Lower bounds from spin-reflection positivity for a 16-site piece of the square lattice in the attractive Hubbard model

The sites, with one orbital each, lie on a square grid:

 1   2   3
 4   5   6   7   8
     9  10      11
12  13  14  15  16

The 20 nearest-neighbour bonds are 1–2–3, 4–5–6–7–8, 9–10, 12–13–14–15–16, 1–4, 2–5, 3–6, 5–9, 6–10, 8–11, 9–13, 10–14 and 11–16. The Hamiltonian is H = −Σ tᵢⱼhᵢⱼ + U Σ nᵢ↑nᵢ↓, where hᵢⱼ = Σσ (c†ᵢσ cⱼσ + h.c.) hops along a bond. The hopping tᵢⱼ is −0.2 on the diagonals 1–5, 2–4, 2–6, 3–5, 3–7, 4–9, 5–10, 6–9, 7–10, 7–11, 9–12, 9–14, 10–13, 10–15 and 11–15, and 1 on the other bonds, with U = −1.

E(N) is the lowest energy of this finite lattice model with N electrons. We certify E(4) and its even neighbours.

Bounds are rounded outwards (lower ones down, upper ones up), unless marked ≈. Differences and percentages come from the printed numbers, and errors marked < are rounded up.

Every multiplet of 4 electrons has a state with two of each spin. Its amplitudes form a 120×120 matrix W, indexed by the up and down occupations a and b. H acts as L(W) = TW + WT + D∘W, where T is the one-body operator for two spinless fermions, ∘ multiplies entries and D(a, b) = −a·b. So D is minus a Gram matrix.

Replacing a Hermitian W by |W| can't raise that term and changes no other, so some lowest state has W₀ ⪰ 0 (Lieb). If W ≻ 0 and L(W) ⪰ eW, then E(4) tr(W₀W) = tr(W₀L(W)) ≥ e tr(W₀W). This matrix form of Barta's bound needs only 120×120 factorizations for 14,400 amplitudes. The one-electron levels are −2.466, −1.947, −1.657, −1.472, −1.112, −0.868, −0.765, −0.478, −0.172, 0.351, 0.618, 0.974, 1.466, 1.903, 2.293 and 3.332. W = 1 has L(W) = 2T − 2, so the lowest two give e ≈ 2×(−4.413) − 2 = −10.826. The best determinant found gives −9.20741 and a converged Lanczos vector −9.28195. Errors below are measured from the latter, as shares of the correlation energy between the two, 0.07454.

The matrix exp(−βT) is a number-projected BCS state, and multiplying its entries by exp(−gD), a Gutzwiller factor, keeps it positive. With tr W² = 1 and δ = 10⁻⁷ added to the diagonal, the largest e and the Rayleigh quotient bracket E(4) (a dash is below −100):

β | g = 0 | g = 0.05 | g = 0.1 | g = 0.2 | g = 0.3
0.3 | [−10.00, −6.0] | [−10.02, −5.9] | [−10.05, −5.8] | [−10.09, −5.5] | [−10.14, −5.3]
0.5 | [−9.75, −7.3] | [−9.77, −7.2] | [−9.79, −7.0] | [−9.84, −6.8] | [−9.89, −6.5]
0.7 | [−16.3, −7.9] | [−9.62, −7.8] | [−9.64, −7.8] | [−9.69, −7.6] | [−9.73, −7.4]
1.5 | [–, −8.86] | [−28, −8.86] | [−11.7, −8.86] | [−9.43, −8.81] | [−9.47, −8.70]
3 | [–, −9.12] | [−37, −9.15] | [−20, −9.16] | [−13.7, −9.16] | [−11.7, −9.12]
10 | [–, −9.194] | [−75, −9.220] | [−51, −9.238] | [−36, −9.252] | [−31, −9.231]

The best lower bound here, at β = 1.5 and g = 0.2, errs by 199%, and the best upper bound, at β = 10 and g = 0.2, by 40%. The latter state's own lower bound is worse than that of W = 1. Lanczos vectors grown from W = 1 needn't be positive, so δ is tuned for their lower bounds.

steps | least eigenvalue of W | δ | E(4) ≥ | error | E(4) ≤ | error
4 | −0.04 | 0.1 | −9.83 | 735% | −7.906 | >1000%
8 | −0.02 | 0.1 | −9.48 | 266% | −9.078 | 274%
12 | −0.02 | 0.3 | −9.75 | 628% | −9.251 | 42%
16 | −0.002 | 0.1 | −9.90 | 829% | −9.2800 | 2.6%
24 | −3×10⁻⁵ | 0.001 | −9.360 | 105% | −9.28193 | 0.027%
32 | 2×10⁻⁶ | 10⁻⁴ | −9.2884 | 8.7% | −9.28195 | <0.02%

After 84 Lanczos steps, W's eigenvalues begin 0.985, 0.089, 0.086, 0.065 and 0.056. With δ = 10⁻⁷ it proves −9.28196 ≤ E(4) ≤ −9.28195, in 0.07 s. Other sectors go the same way.

N | size of W | free electrons | E(N) ≥ | E(N) ≤ | E(N) − E(N − 2)
2 | 16 | −4.932 | −5.0936 | −5.0935 | –
4 | 120 | −8.826 | −9.2820 | −9.2819 | [−4.1885, −4.1883]
6 | 560 | −12.140 | −12.9357 | −12.9356 | [−3.6538, −3.6536]

So at N = 4 the next pair costs 0.5345 to 0.5349 more than the last, against 0.580 for free electrons.